A pentomino in the magnetic field B = 3

■ · · ·
■ ■ ■ ■

These unit squares have the origin at the picture's lower left corner. Bound the lowest eigenvalue λ₁ of the continuum (−i∇ − A)², with curl A = B and hard walls.

Bounds, including that on |A|, are rounded outwards (lower ones down, upper ones up). Percentages come from the printed bounds.

The flux is 3×5/2π = 2.39 quanta. Take A = B(−0.8y + 0.8, 0.2x − 0.4).

hull corner | A/B | squared
(0, 0) | (0.8, −0.4) | 0.8
(4, 0) | (0.8, 0.4) | 0.8
(4, 1) | (0, 0.4) | 0.16
(1, 2) | (−0.8, −0.2) | 0.68
(0, 2) | (−0.8, −0.4) | 0.8

So |A| ≤ 0.895B, and by the triangle inequality no √λₙ moves faster than 0.895 per unit of B. If the bound so carried for level n exceeds Ritz value n − 1, Lehmann–Goerisch restores tight lower bounds below n. Each step thus spends at least one level. At B = 0, where Lehmann–Goerisch starts the chain from Liu's bound on a higher level, 9.3657 ≤ λ₁ ≤ 9.3666. Each row carries one bound to the next field, checks it against the Ritz value below it, and encloses λ₁ there.

at the old B | new B | carried bound | Ritz | λ₁
λ₁₆ ≥ 53.61 | 0.3 | (√53.61 − 0.2685)² ≥ 49.75 | λ₁₅ ≤ 49.41 | 9.368 to 9.370
λ₁₄ ≥ 48.91 | 0.48 | (√48.91 − 0.1611)² ≥ 46.68 | λ₁₃ ≤ 46.36 | 9.373 to 9.375
λ₁₃ ≥ 46.12 | 0.6 | (√46.12 − 0.1074)² ≥ 44.67 | λ₁₂ ≤ 44.32 | 9.377 to 9.379
λ₁₂ ≥ 44.07 | 0.72 | (√44.07 − 0.1074)² ≥ 42.65 | λ₁₁ ≤ 42.30 | 9.383 to 9.385
λ₁₁ ≥ 42.09 | 0.84 | (√42.09 − 0.1074)² ≥ 40.70 | λ₁₀ ≤ 40.38 | 9.389 to 9.391
λ₁₀ ≥ 40.29 | 0.98 | (√40.29 − 0.1253)² ≥ 38.71 | λ₉ ≤ 38.40 | 9.397 to 9.400
λ₉ ≥ 38.13 | 1.52 | (√38.13 − 0.4833)² ≥ 32.39 | λ₈ ≤ 32.07 | 9.443 to 9.445
λ₈ ≥ 31.86 | 1.68 | (√31.86 − 0.1432)² ≥ 30.26 | λ₇ ≤ 30.13 | 9.460 to 9.462
λ₇ ≥ 29.96 | 2.24 | (√29.96 − 0.5012)² ≥ 24.72 | λ₆ ≤ 24.53 | 9.534 to 9.537
λ₆ ≥ 24.47 | 2.78 | (√24.47 − 0.4833)² ≥ 19.92 | λ₅ ≤ 19.71 | 9.625 to 9.628
λ₅ ≥ 19.69 | 3 | (√19.69 − 0.1969)² ≥ 17.98 | λ₄ ≤ 16.71 | 9.6680 to 9.6699

After 11 steps with 731 quintic functions (2.0 s), 9.6680 ≤ λ₁ ≤ 9.6699, a width of 0.62% of the magnetic shift, which is about 9.6699 − 9.3657 = 0.3042. Also 11.35 ≤ λ₂ ≤ 11.36 and 13.88 ≤ λ₃ ≤ 13.89. The Landau bound λ₁ ≥ B reaches 31% of λ₁, and the diamagnetic bound, which is the field-free 9.3657, reaches 97%. Uncertified, the field-free state has the position covariance C ≈ [0.331, −0.0666; −0.0666, 0.0959], so its shift B² det C/tr C ≈ 0.576 in the best linear gauge is 1.89 times the true one.